Delsarte–Yudin bounds for 21 pure states on ℂP⁴ with the softened repulsion 1/(r² + 0.25)²

N = 21 pure states of a system with 5 levels act as classical particles. Unit vectors x and y have the distance r = √(1 − |⟨x,y⟩|²). The energy E sums 1/(r² + 0.25)² over all 210 pairs, and E₀ is its minimum.

Bounds are rounded outwards (lower ones down, upper ones up). Gaps come from the printed bounds.

With t = |⟨x,y⟩|², a pair has f(t) = 1/(1.25 − t)². The zonal polynomials of ℂP⁴ are P₁ = (5t − 1)/4, P₂ = (21t² − 12t + 1)/10, P₃ = (84t³ − 84t² + 21t − 1)/20, P₄ = (330t⁴ − 480t³ + 216t² − 32t + 1)/35, … By the addition theorem, each structure factor S_k = 1 + (2/21) Σ_pairs P_k(t) is a sum of squares. For h = Σ c_k P_k,
E = 220.5 c₀ − 10.5 h(1) + Σ_pairs (f − h) + 10.5 Σ_(k≥1) c_k S_k,
so E₀ ≥ 220.5 c₀ − 10.5 h(1) if h ≤ f and c₁, c₂, … ≥ 0.

Where should h touch f? The uniform moments are ⟨t^j⟩ = 1/5, 1/15, … If S₁ to S_m vanished, a particle's 20 partners would have Σ t^j = 21⟨t^j⟩ − 1 = 16/5, 2/5, … up to j = m. Rule m, the Gauss or Radau quadrature for these sums, puts w partners at each root t of a polynomial. As f's derivatives are nonnegative, its Hermite interpolant there is an h ≤ f. Each has c_k ≥ 0, and proves E₀ ≥ 10.5 Σ w f. The last column is the rule's own 1 + Σ w P_(m+1)(t), which no real configuration can make negative. All entries are calculated from the unrounded t and w.
m | polynomial | t (w) | f(t) | lower bound | S_(m+1)
1 | 25t − 4 | 4/25 (20) | 0.8417 | 176.7527985 | 0.24
At m = 2 the rule needs w = −5.6 at t = 0. Rule 1 has S₃ = 1.6, S₄ = 0.81, S₅ = 0.98, S₆ = 1.1, S₇ = 0.93, and nothing negative up to k = 12, so by duality those degrees add nothing.

The best of 1000 numerical descents has, numerically, the same distances around every particle. Its pairs lie at t = 4/25 (×210), where f = 0.8417. Its verified energy gives 176.7527985 ≤ E₀ ≤ 176.7527986. Random positions average 211.49, so the correlation energy (the amount that the upper bound saves) is 34.74. Relative to the correlation energy, the gap is under 10⁻⁵% at degree 1.

This configuration is thus optimal to the accuracy shown. Numerically it has S₁ = 0, S₂ = 0.235, S₃ = 1.55.